From DQG towards DQG+T1+T2, one inequality at a time: the cyanate ion (NCO⁻) with O–C–N at 135°, (4e, 4o)

The model geometry is linear, with these bond lengths in Å: C–O 1.22; C–N 1.19. From there the angle O–C–N is set to 135°. H is the Coulomb Hamiltonian of 4 electrons in the 4 natural orbitals of a ¹A′ CASSCF/cc-pVDZ solution, with 9 inner orbitals (8 a′, 1 a″) kept full. This finite model is defined by its integrals in double precision, and its lower bounds say nothing about the continuum.

Orbitals (Cs labels; main atomic weights):
1 (a″): π(C–N); N 2p 67%, C 2p 27%
2 (a′): in-plane π(C–N); N 2p 52%, C 2p 32%
3 (a′): in-plane π*(C–N); N 2p 45%, C 2p 35%
4 (a″): π*(C–O, C–N); C 2p 53%, N 2p 32%

The determinant Φ with occupations |2200⟩ lies at −167.1353 hartree. E is H's lowest singlet eigenvalue, in millihartree (mEh) from there, and −E will be called the correlation energy. Starting from the DQG lower bound, how much does each short violated inequality of type T1 or T2 buy?

Energy bounds are rounded outwards (lower ones down, upper ones up). The gaps and percentages that follow come from the printed numbers.

⟨H⟩ is linear in the one- and two-electron density matrices (the moments), so its minimum under conditions that every state obeys is a lower bound, here certified in interval arithmetic. The minimizing moments are called the optimum. With annihilators a, occupations n = a†a and their total N, ⟨B†B⟩ ≥ 0 for any linear combination B of monomials aa (D), a†a† (Q) or a†a (G). For aaa (T1) or a†aa (T2), the three-electron terms cancel in ⟨B†B + BB†⟩ ≥ 0. The moments are spin-invariant, and obey the sum rules ⟨X(N − 4)⟩ = ⟨XS_z⟩ = 0 for X = 1 or a†a.

Full CI (12 ¹A′ functions) gives a state Ψ with the leading weights |2200⟩ 0.931, |2020⟩ 0.031, |1111⟩ 0.022, |0202⟩ 0.013, |0022⟩ 0.0017, |2002⟩ 0.00060 and occupations 1.948, 1.911, 0.089, 0.052. Ψ proves E ≤ −81.347 and is numerically exact, so a lower bound's gap to that is its own slack. DQG gives E ≥ −84.25, a gap of 3.6% of the correlation energy, and DQG+T1+T2 gives E ≥ −81.951 (0.74%, in 0.2 s). Each step below finds a few monomials that expose a violation in the last optimum, imposes the condition on all their combinations (a small block of its matrix), and minimizes again. Progress is given as a share of the way from DQG to DQG+T1+T2. Moments are uncertified, and those of the DQG optimum include the occupations 1.943, 1.904, 0.096, 0.057.

Step 1. The optimum violates T1 on orbitals 1 [π(C–N)], 2 [in-plane π(C–N)], 3 [in-plane π*(C–N)] and 4 [π*(C–O, C–N)]. Take B₁ = a₄↑a₃↑a₁↓ and B₂ = a₃↓a₃↑a₂↑ (braces are anticommutators).
rounded mean of | Ψ | DQG
{B₁†, B₁} = n₁↓n₃↑n₄↑ + (1−n₁↓)(1−n₃↑)(1−n₄↑) = 1 − n₁↓ − n₃↑ − n₄↑ + n₁↓n₃↑ + n₁↓n₄↑ + n₃↑n₄↑ | 0.0056 | 0.0059
{B₂†, B₂} = n₂↑n₃↑n₃↓ + (1−n₂↑)(1−n₃↑)(1−n₃↓) | 0.0012 | −0.0004
{B₁†, B₂} = [n₃↑ + (1−n₃↑)]a†₁↓a†₄↑a₃↓a₂↑ = a†₁↓a†₄↑a₃↓a₂↑ | 0.0025 | 0.0038
The last column's −0.0004 for B₂ is already impossible, and the cross term makes it worse. For B = B₁ − 2B₂, ⟨B†B + BB†⟩ = 0.0059 − 4×0.0004 − 4×0.0038 = −0.0109, against 0.0004 in Ψ. Then E ≥ −84.16, up by 0.09, and 3.9% of the way.

Step 2. The optimum violates T2 on orbitals 1 [π(C–N)], 2 [in-plane π(C–N)] and 3 [in-plane π*(C–N)]. Take B₁ = a†₁↓a₃↓a₂↑ and B₂ = a†₁↑a₃↑a₂↑.
rounded mean of | Ψ | after step 1
{B₁†, B₁} = (1−n₁↓)n₂↑n₃↓ + n₁↓(1−n₂↑)(1−n₃↓) = n₁↓ − n₁↓n₂↑ − n₁↓n₃↓ + n₂↑n₃↓ | 0.0068 | 0.0034
{B₂†, B₂} = (1−n₁↑)n₂↑n₃↑ + n₁↑(1−n₂↑)(1−n₃↑) | 0.0032 | 0.0022
{B₁†, B₂} = −[n₂↑ + (1−n₂↑)]a†₁↑a†₃↓a₃↑a₁↓ = −a†₁↑a†₃↓a₃↑a₁↓ | −0.0034 | −0.0054
In the last column the cross term's size exceeds the Cauchy–Schwarz limit √(0.0034×0.0022) = 0.0027. For B = B₁ + B₂, ⟨B†B + BB†⟩ = 0.0034 + 0.0022 − 2×0.0054 = −0.0052, against 0.0032 in Ψ. Then E ≥ −84.05, up by 0.11, and 8.7% of the way.

Step 3. The optimum violates T1 on orbitals 2 [in-plane π(C–N)], 3 [in-plane π*(C–N)] and 4 [π*(C–O, C–N)]. Take B₁ = a₄↑a₃↑a₂↓ and B₂ = a₄↓a₃↑a₂↑.
rounded mean of | Ψ | after step 2
{B₁†, B₁} = n₂↓n₃↑n₄↑ + (1−n₂↓)(1−n₃↑)(1−n₄↑) = 1 − n₂↓ − n₃↑ − n₄↑ + n₂↓n₃↑ + n₂↓n₄↑ + n₃↑n₄↑ | 0.0057 | 0.0053
{B₂†, B₂} = n₂↑n₃↑n₄↓ + (1−n₂↑)(1−n₃↑)(1−n₄↓) | 0.0020 | 0.0014
{B₁†, B₂} = [n₃↑ + (1−n₃↑)]a†₂↓a†₄↑a₄↓a₂↑ = a†₂↓a†₄↑a₄↓a₂↑ | 0.0034 | 0.0045
For B = B₁ − B₂, the last column gives ⟨B†B + BB†⟩ = 0.0053 + 0.0014 − 2×0.0045 = −0.0023, against 0.0009 in Ψ. Then E ≥ −83.82, up by 0.23, and 19% of the way.

Step 4. The optimum violates T1 on orbitals 1 [π(C–N)], 2 [in-plane π(C–N)] and 3 [in-plane π*(C–N)]. Take B₁ = a₃↓a₂↑a₁↑ and B₂ = a₃↑a₂↑a₁↓.
rounded mean of | Ψ | after step 3
{B₁†, B₁} = n₁↑n₂↑n₃↓ + (1−n₁↑)(1−n₂↑)(1−n₃↓) = 1 − n₁↑ − n₂↑ − n₃↓ + n₁↑n₂↑ + n₁↑n₃↓ + n₂↑n₃↓ | 0.0057 | 0.0054
{B₂†, B₂} = n₁↓n₂↑n₃↑ + (1−n₁↓)(1−n₂↑)(1−n₃↑) | 0.0020 | 0.0010
{B₁†, B₂} = [n₂↑ + (1−n₂↑)]a†₁↑a†₃↓a₃↑a₁↓ = a†₁↑a†₃↓a₃↑a₁↓ | 0.0034 | 0.0045
For B = B₁ − B₂, the last column gives ⟨B†B + BB†⟩ = 0.0054 + 0.0010 − 2×0.0045 = −0.0026, against 0.0009 in Ψ. Then E ≥ −83.66, up by 0.16, and 26% of the way.

Step 5. The optimum violates T1 on orbitals 1 [π(C–N)], 2 [in-plane π(C–N)], 3 [in-plane π*(C–N)] and 4 [π*(C–O, C–N)]. Take B₁ = a₄↑a₂↓a₂↑ and B₂ = a₃↓a₂↑a₁↑.
rounded mean of | Ψ | after step 4
{B₁†, B₁} = n₂↑n₂↓n₄↑ + (1−n₂↑)(1−n₂↓)(1−n₄↑) = 1 − n₂↑ − n₂↓ − n₄↑ + n₂↑n₂↓ + n₂↑n₄↑ + n₂↓n₄↑ | 0.0434 | 0.0470
{B₂†, B₂} = n₁↑n₂↑n₃↓ + (1−n₁↑)(1−n₂↑)(1−n₃↓) | 0.0057 | 0.0061
{B₁†, B₂} = −[n₂↑ + (1−n₂↑)]a†₂↓a†₄↑a₃↓a₁↑ = −a†₂↓a†₄↑a₃↓a₁↑ | 0.0153 | 0.0177
In the last column the cross term's size exceeds the Cauchy–Schwarz limit √(0.0470×0.0061) = 0.0169. For B = B₁ − 3B₂, ⟨B†B + BB†⟩ = 0.0470 + 9×0.0061 − 6×0.0177 = −0.0043, against 0.0029 in Ψ. Then E ≥ −83.52, up by 0.14, and 32% of the way.

Step 6. The optimum violates T1 on orbitals 1 [π(C–N)], 2 [in-plane π(C–N)], 3 [in-plane π*(C–N)] and 4 [π*(C–O, C–N)]. Take B₁ = a₄↑a₂↓a₂↑ and B₂ = a₃↑a₂↓a₁↑.
rounded mean of | Ψ | after step 5
{B₁†, B₁} = n₂↑n₂↓n₄↑ + (1−n₂↑)(1−n₂↓)(1−n₄↑) = 1 − n₂↑ − n₂↓ − n₄↑ + n₂↑n₂↓ + n₂↑n₄↑ + n₂↓n₄↑ | 0.0434 | 0.0461
{B₂†, B₂} = n₁↑n₂↓n₃↑ + (1−n₁↑)(1−n₂↓)(1−n₃↑) | 0.0145 | 0.0151
{B₁†, B₂} = [n₂↓ + (1−n₂↓)]a†₂↑a†₄↑a₃↑a₁↑ = a†₂↑a†₄↑a₃↑a₁↑ | −0.0245 | −0.0270
In the last column the cross term's size exceeds the Cauchy–Schwarz limit √(0.0461×0.0151) = 0.0264. For B = 3B₁ + 5B₂, ⟨B†B + BB†⟩ = 9×0.0461 + 25×0.0151 − 30×0.0270 = −0.0176, against 0.0181 in Ψ. Then E ≥ −83.47, up by 0.05, and 34% of the way.

Step 7. The optimum violates T1 on orbitals 1 [π(C–N)], 2 [in-plane π(C–N)], 3 [in-plane π*(C–N)] and 4 [π*(C–O, C–N)]. Take B₁ = a₄↑a₃↓a₃↑, B₂ = a₄↑a₂↓a₂↑ and B₃ = a₃↑a₂↓a₁↑.
rounded mean of | Ψ | after step 6
{B₁†, B₁} = n₃↑n₃↓n₄↑ + (1−n₃↑)(1−n₃↓)(1−n₄↑) = 1 − n₃↑ − n₃↓ − n₄↑ + n₃↑n₃↓ + n₃↑n₄↑ + n₃↓n₄↑ | 0.93320 | 0.92831
{B₂†, B₂} = n₂↑n₂↓n₄↑ + (1−n₂↑)(1−n₂↓)(1−n₄↑) | 0.04345 | 0.04594
{B₃†, B₃} = n₁↑n₂↓n₃↑ + (1−n₁↑)(1−n₂↓)(1−n₃↑) | 0.01449 | 0.01569
{B₁†, B₂} = [n₄↑ + (1−n₄↑)]a†₃↑a†₃↓a₂↓a₂↑ = a†₃↑a†₃↓a₂↓a₂↑ | −0.17432 | −0.17937
{B₁†, B₃} = [n₃↑ + (1−n₃↑)]a†₃↓a†₄↑a₂↓a₁↑ = a†₃↓a†₄↑a₂↓a₁↑ | 0.08551 | 0.09114
{B₂†, B₃} = [n₂↓ + (1−n₂↓)]a†₂↑a†₄↑a₃↑a₁↑ = a†₂↑a†₄↑a₃↑a₁↑ | −0.02447 | −0.02685
For B = B₁ + 11B₂ + 14B₃, the last column gives ⟨B†B + BB†⟩ = 0.92831 + 121×0.04594 + 196×0.01569 − 22×0.17937 + 28×0.09114 − 308×0.02685 = −0.10173, against 0.05317 in Ψ. Then E ≥ −83.34, up by 0.13, and 40% of the way.

Step 8. The optimum violates T1 on orbitals 1 [π(C–N)], 2 [in-plane π(C–N)], 3 [in-plane π*(C–N)] and 4 [π*(C–O, C–N)]. Take B₁ = a₄↑a₃↓a₃↑, B₂ = a₃↓a₃↑a₁↑, B₃ = a₄↑a₃↑a₂↓ and B₄ = a₃↑a₂↑a₁↓.
rounded mean of | Ψ | after step 7
{B₁†, B₁} = n₃↑n₃↓n₄↑ + (1−n₃↑)(1−n₃↓)(1−n₄↑) = 1 − n₃↑ − n₃↓ − n₄↑ + n₃↑n₃↓ + n₃↑n₄↑ + n₃↓n₄↑ | 0.93320 | 0.92831
{B₂†, B₂} = n₁↑n₃↑n₃↓ + (1−n₁↑)(1−n₃↑)(1−n₃↓) | 0.04345 | 0.04622
{B₃†, B₃} = n₂↓n₃↑n₄↑ + (1−n₂↓)(1−n₃↑)(1−n₄↑) | 0.00566 | 0.00656
{B₄†, B₄} = n₁↓n₂↑n₃↑ + (1−n₁↓)(1−n₂↑)(1−n₃↑) | 0.00205 | 0.00201
{B₁†, B₂} = [n₃↑n₃↓ − (1−n₃↑)(1−n₃↓)]a†₄↑a₁↑ = −(1 − n₃↑ − n₃↓)a†₄↑a₁↑ | −0.00218 | 0.00271
{B₁†, B₃} = −[n₃↑n₄↑ − (1−n₃↑)(1−n₄↑)]a†₃↓a₂↓ = (1 − n₃↑ − n₄↑)a†₃↓a₂↓ | 0.00133 | 0.00978
{B₁†, B₄} = [n₃↑ + (1−n₃↑)]a†₃↓a†₄↑a₂↑a₁↓ = a†₃↓a†₄↑a₂↑a₁↓ | −0.03223 | −0.03018
{B₂†, B₃} = [n₃↑ + (1−n₃↑)]a†₁↑a†₃↓a₄↑a₂↓ = a†₁↑a†₃↓a₄↑a₂↓ | −0.01526 | −0.01740
{B₂†, B₄} = −[n₃↑ + (1−n₃↑)]a†₁↑a†₃↓a₂↑a₁↓ = −a†₁↑a†₃↓a₂↑a₁↓ | −0.00005 | −0.00051
{B₃†, B₄} = −[n₃↑ + (1−n₃↑)]a†₂↓a†₄↑a₂↑a₁↓ = −a†₂↓a†₄↑a₂↑a₁↓ | 0.00018 | 0.00054
For B = B₁ − 9B₂ − 24B₃ + 12B₄, the last column gives ⟨B†B + BB†⟩ = 0.92831 + 81×0.04622 + 576×0.00656 + 144×0.00201 − 18×0.00271 − 48×0.00978 − 24×0.03018 − 432×0.01740 + 216×0.00051 − 576×0.00054 = −0.22009, against 0.52469 in Ψ. Then E ≥ −83.33, up by 0.01, and 40% of the way.

Some later steps, taken in the same way:
step | type | the block's lowest eigenvalue | E ≥ | of the way | gap over −E
10 | T1 | −0.00029 | −83.29 | 42% | 2.4%
15 | T1 | −0.00010 | −83.24 | 44% | 2.3%
20 | T1 | −0.000049 | −83.23 | 44% | 2.3%
30 | T1 | −0.000006 | −83.22 | 45% | 2.3%
32 | T1 | −0.000004 | −83.21 | 45% | 2.3%

At step 10, withdrawing the block of step 1, 2, 3, 4, 5, 6, 7 or 8 would cost under 0.01, under 0.01, 0.01, 0.01, under 0.01, under 0.01, 0.04 or 0.02 mEh. After step 32 the search finds nothing more to add. After step 32, the whole matrices still have an eigenvalue of −0.00017 in T1 and −0.0024 in T2.